Two qubits with Heisenberg exchange, and two modes with transverse coupling

With Pauli matrices X, Y, Z and untruncated oscillators a and b, in units of a's quantum,
H = Z₁ + Z₂ + 0.5(X₁X₂ + Y₁Y₂ + Z₁Z₂) + a†a + b†b + 0.5(X₁ − X₂)(a + a†) + (0.4X₁ + 0.2X₂)(b + b†).
Bound the ground energy E from below, by sums of squares and by constraints on the ground state's moments.

Bounds are rounded outwards (lower ones down, upper ones up). Gaps and percentages come from the printed numbers, unless stated otherwise.

H is real and commutes with Z₁Z₂(−1)^(a†a + b†b). A Ritz state with up to 12 quanta gives E ≤ −2.19715348, which is S ≈ 0.697 below the uncoupled level at −1.500. Dropping the squares A†A with A = 0.5(X₁ − X₂) + a and A†A with A = 0.4X₁ + 0.2X₂ + b leaves −0.7 + Z₁ + Z₂ + 0.84X₁X₂ + 0.5(Y₁Y₂ + Z₁Z₂), so E ≥ −2.5400, a gap of 0.49 S.

Any other squares A†A may be dropped too, if what remains acts on the qubits alone. Letting A combine a, a†, b, b† and qubit operators of the same symmetry gives −2.2475, closing 85% of that gap. Further terms in A, the best pair first, with the runners-up in brackets:
Z₁Z₂a and Z₁Z₂a†: −2.2097, 96% closed (in their place, the pair with Z₁a would reach about −2.2165 and that with Z₂a −2.2166).
Z₁b and Z₁b†: −2.2042, 98% closed (in their place, the pair with iX₁Y₂b would reach about −2.2044 and that with iY₁X₂b −2.2044).

Pruned and rounded, such a certificate is H = R + Σ Qᵢⱼvᵢ†vⱼ, with Q positive semidefinite and given by its lower triangle:
v = (X₁, iY₁, X₂, Z₁X₂, iZ₁Y₂, a, a†, b, Z₁Z₂a, Z₁Z₂a†),
Q = [0.648; −0.27, 0.301; −0.085, 0.07, 0.113; −0.211, 0.277, 0.021, 0.324; 0.308, −0.208, −0.045, −0.291, 0.431; 0.446, −0.071, −0.212, 0.072, 0.087, 0.717; 0.054, −0.071, −0.01, −0.072, 0.053, −0.006, 0.019; 0.4, 0, 0.2, 0, 0, 0, 0, 1; −0.047, −0.05, −0.025, 0.053, −0.229, 0.012, 0.007, 0, 0.254; −0.047, 0.05, 0.009, 0.053, −0.049, −0.007, −0.012, 0, 0.006, 0.01].
Expanding reproduces H's terms with oscillators, for example:
X₁a: 0.446 + 0.054 = 0.5
X₂a: −0.212 − 0.01 − 0.229 − 0.049 = −0.5
X₁b: 0.4
X₂b: 0.2
a†a: 0.717 + 0.019 + 0.254 + 0.01 = 1
b†b: 1
iY₁a: 0.071 − 0.071 = 0
iY₂a: −0.053 + 0.053 = 0
X₁Z₂a: −0.05 + 0.05 = 0
iY₁Z₂a: 0.047 − 0.047 = 0
What remains is R = −1.846 + 0.418(Z₁ + Z₂) + 0.116(X₁X₂ − Y₁Y₂) + 0.434Z₁Z₂, whose lowest eigenvalue gives E ≥ −2.28. This short version closes 76% of the first gap.

Allowing every A that is linear in the oscillators is the same as minimizing ⟨H⟩ over moments of degree 2 with all ⟨A†A⟩ ≥ 0, and gives −2.2037. An eigenstate also has ⟨[H, O]⟩ = 0, which that optimum violates. Of the most violated cases, these four gain most, with shares from unrounded bounds:
[H, X₁X₂a²] = X₁a − X₂a − 2X₁X₂a² + 2i(X₁Y₂a² + Y₁X₂a²) has the mean −0.19. Imposed alone, it closes 23% of what is left.
[H, X₂a] = 0.5 − 0.5X₁X₂ − X₂a + 2iY₂a − i(Y₁Z₂a − Z₁Y₂a) has the mean −0.040. Imposed alone, it closes 16% of what is left.
[H, X₁a] = −0.5 + 0.5X₁X₂ − X₁a + 2iY₁a + i(Y₁Z₂a − Z₁Y₂a) has the mean 0.028. Imposed alone, it closes 8.3% of what is left.
[H, Z₁X₂a] = 0.5Z₁ − 0.5iY₁X₂ − i(Y₁a − Y₂a) − Z₁X₂a + 2iZ₁Y₂a − i(Y₁X₂a² + Y₁X₂a†a) − 0.8i(Y₁X₂ab + Y₁X₂b†a) has the mean 0.029. Imposed alone, it closes 4.3% of what is left.
A ground state has ⟨O†[H, O]⟩ ≥ 0 as well, since O cannot lower its energy. The cases that limit the fourth moments are
O = a²: ⟨X₁a†²a − X₂a†²a + 2a†²a²⟩ ≤ 0.
O = ab: ⟨0.4X₁a†b†a + 0.2X₂a†b†a + 0.5(X₁a†b†b − X₂a†b†b) + 2a†b†ab⟩ ≤ 0.
O = b²: ⟨0.8X₁b†²b + 0.4X₂b†²b + 2b†²b²⟩ ≤ 0.

In the table O runs over the products whose commutator fits the degree, and ⟨Oᵢ†[H, Oⱼ]⟩ is a positive matrix.
constraints | moments | lower bound | gap/S | time
degree 2: squares | 65 | −2.2037 | 0.0094 | 20 ms
and [H, O] | 65 | −2.19737 | 3.1e-4 | 20 ms
and O†[H, O] | 65 | −2.19737 | 3.1e-4 | 80 ms
degree 4: squares alone | 291 | −2.2037 | 0.0094 | 0.4 s
and O†[H, O] for O = a², ab, b² | 291 | −2.197250 | 1.4e-4 | 0.2 s
and [H, O] | 291 | −2.197173 | 2.8e-5 | 0.3 s
and O†[H, O] | 291 | −2.19715349* | 1.4e-8 | 1 s
*Proved, but the solver was too inaccurate to tell whether these constraints give more.
Squares of degree 4 alone gain nothing, as their quartic terms cannot cancel. The solver's residuals are bounded with the ground state's ‖aᵏψ‖ ≤ 1 and ‖bᵏψ‖ ≤ 0.6ᵏ, which follow from taking those powers for O. Maximizing ⟨H⟩ under the last row's constraints gives E ≤ −2.1952 with no trial state.

With ⟨H⟩ held below the Ritz bound, the sixth row encloses these moments of the equal mixture of ground states:
moment | first row's optimum (uncertified) | proved
⟨Z₁⟩ | −0.216 | [−0.257, −0.255]
⟨Z₂⟩ | −0.276 | [−0.314, −0.312]
⟨X₁X₂⟩ | −0.876 | [−0.8439, −0.8429]
⟨Y₁Y₂⟩ | −0.501 | [−0.464, −0.462]
⟨Z₁Z₂⟩ | −0.381 | [−0.314, −0.311]
⟨X₁a⟩ | −0.756 | [−0.7420, −0.7419]
⟨X₂a⟩ | 0.742 | [0.7255, 0.7257]
⟨X₁b⟩ | −0.164 | [−0.1639, −0.1637]
⟨X₂b⟩ | 0.145 | [0.1394, 0.1396]